A moment bootstrap for the ionic t–V model on a chain with triangles and five sites per cell at n = 3/5

Spinless fermions move on an infinite one-dimensional lattice with sites A, B, C, D and E in each cell. Each cell's bonds, with the far end's cell offset in brackets, are of four types:
  α: A–B, A–C
  β: A–D, D–A(1)
  γ: A–E
  δ: B–D, D–C(1)
Coordination numbers are 5 for A, 2 for B and C, 4 for D, and 1 for E.

  H = Σ_bonds [−t T_ij + V n_i n_j] + Σ_sites ε n_i,

with T_ij = c†_i c_j + h.c. and n_i = c†_i c_i. Here t = 1 and V = 0.5; ε = −1 on A; ε = 1 on B, C, D and E. There are n = 3/5 fermions per site, or 3 per cell, and e is the ground-state energy per site. Which families of operators raise the lower bound on e most?

Bounds on e are rounded outwards (lower ones down, upper ones up). Gaps and percentages come from the rounded bounds.

For any operators O_a, the matrix ⟨O_a† O_b⟩ is positive semidefinite. The expectation values (moments) of a ground state averaged over the symmetries of H obey this. So the least energy of all symmetric moments that do, and that have the given density, is a lower bound, which a sum of squares certifies. Sites are named by position, so B1 is site B of cell 1. The equations of motion
  [c(A1), H] = −[c(D0) + c(A1) + c(B1) + c(C1) + c(D1) + c(E1)] + 0.5 [n(D0) + n(B1) + n(C1) + n(D1) + n(E1)] c(A1),
  [c(B0), H] = −[c(A0) + c(D0)] + c(B0) + 0.5 [n(A0) + n(D0)] c(B0),
  [c(D0), H] = −[c(A0) + c(B0) + c(A1) + c(C1)] + c(D0) + 0.5 [n(A0) + n(B0) + n(A1) + n(C1)] c(D0)
suggest which O to try.

Positive density matrices on single bonds, kept throughout, give e ≥ −0.796236. At that optimum the amplitudes g = ⟨c†_i c_j⟩ around site A have Σg² = 2 × 0.457² + 2 × 0.498² + 0.198² ≈ 0.953, above Pauli's limit ⟨n⟩(1 − ⟨n⟩) = 0.543 × 0.457 ≈ 0.248. Operators are taken from windows: those of radius 0 to 3, counted in bonds, around the site D0 hold 1, 5, 11 and 15 sites. Taking as O every c_i and c†_i in the largest window gives −0.212315. With windows of radius 0, 1, 2 and 3 this bound is −0.796236, −0.226245, −0.212491 and −0.212315.

Upper bounds come from trial states. Uncorrelated sites, filled at random so as to minimize just the on-site terms, have energy 0.5. A Hartree–Fock state with about equal densities on equivalent sites gives e ≤ −0.119148. A matrix-product state of bond dimension 16 gives e ≤ −0.119710. A gap is the distance from a lower bound to −0.119710, relative to the energy 0.5 + 0.119710 = 0.619710 gained over the uncorrelated sites.

Each round now tries every remaining family and keeps the best. One-site operators fill the window of radius 3, and the others that of radius 2, which has 14 bonds. Here a pair i, j is a bond; a triple i, j, k is any three connected sites; l is two bonds from i; ñ_i = n_i − ½. Adjoints are included. The 6-site ρ is the density matrix of the sites D0 A1 B1 C1 D1 E1. A ground state also has ⟨[H, O]⟩ = 0, which is tried for number-conserving O of low degree whose equation needs no new moments. Trials above a size limit were skipped. Each entry is the rise of the rounded lower bound, in percent of the distance 0.092605 from −0.212315 to the upper bound, and 0 stands for anything under 0.05.
family | new moments at first | round 1 | round 2
{n_i, c†_i c_j} | 161 | 94.3 | 0
c_i c_j | 40 | 87.1 | 0
ñ_i c_j | 246 | 99.4 | kept
ñ_i ñ_j | 37 | 85.8 | 0
c†_i c_j c_k | 977 | 0 | not tried
ñ_i ñ_j c_k | 1144 | 97.4 | 0.4
c_i c_j c_k | 230 | 85.8 | 0
c†_i c_l | 156 | 0 | 0
c_i c_l | 96 | 0 | 0
ñ_i c_l | 455 | 22.9 | 0.5
6-site ρ | 252 | 98.2 | 0.3
⟨[H, O]⟩ = 0 | 0 | no equations | 0
Most of what 6-site ρ offered in round 1 is also supplied by ñ_i c_j. Most of what ñ_i ñ_j c_k offered in round 1 is also supplied by ñ_i c_j.

In the ladder each row adds to those above it. The last columns are some uncertified means at one optimum. Sums and limits use their unrounded values.
added | moments | largest matrix | seconds for this solve alone | lower bound | gap | n_i on B and C | T_ij on α | n_i n_j on α | T_ij on β | T_ij on δ | Σg² | Pauli's limit
bonds only | 12 | 2 | <0.1 | −0.796236 | 109% | 0.543 | 0.914 | 0.086 | 0.996 | 0.996 | 0.953 | 0.248
c_i | 44 | 15 | <0.1 | −0.212315 | 15% | 0.579 | 0.481 | 0.158 | 0.315 | 0.584 | 0.231 | 0.244
ñ_i c_j | 290 | 43 | 0.1 | −0.120244 | 0.086% | 0.637 | 0.479 | 0.304 | 0.302 | 0.569 | 0.236 | 0.245
ñ_i c_l | 937 | 83 | 0.9 | −0.119805 | 0.015% | 0.637 | 0.480 | 0.305 | 0.302 | 0.570 | 0.237 | 0.245

From the bound −0.119805 after round 2, leaving out ñ_i c_j costs 0.071319; c_i costs 0.003171; ñ_i c_l costs 0.000439.

Result: −0.119805 ≤ e ≤ −0.119710, a gap of 0.015%.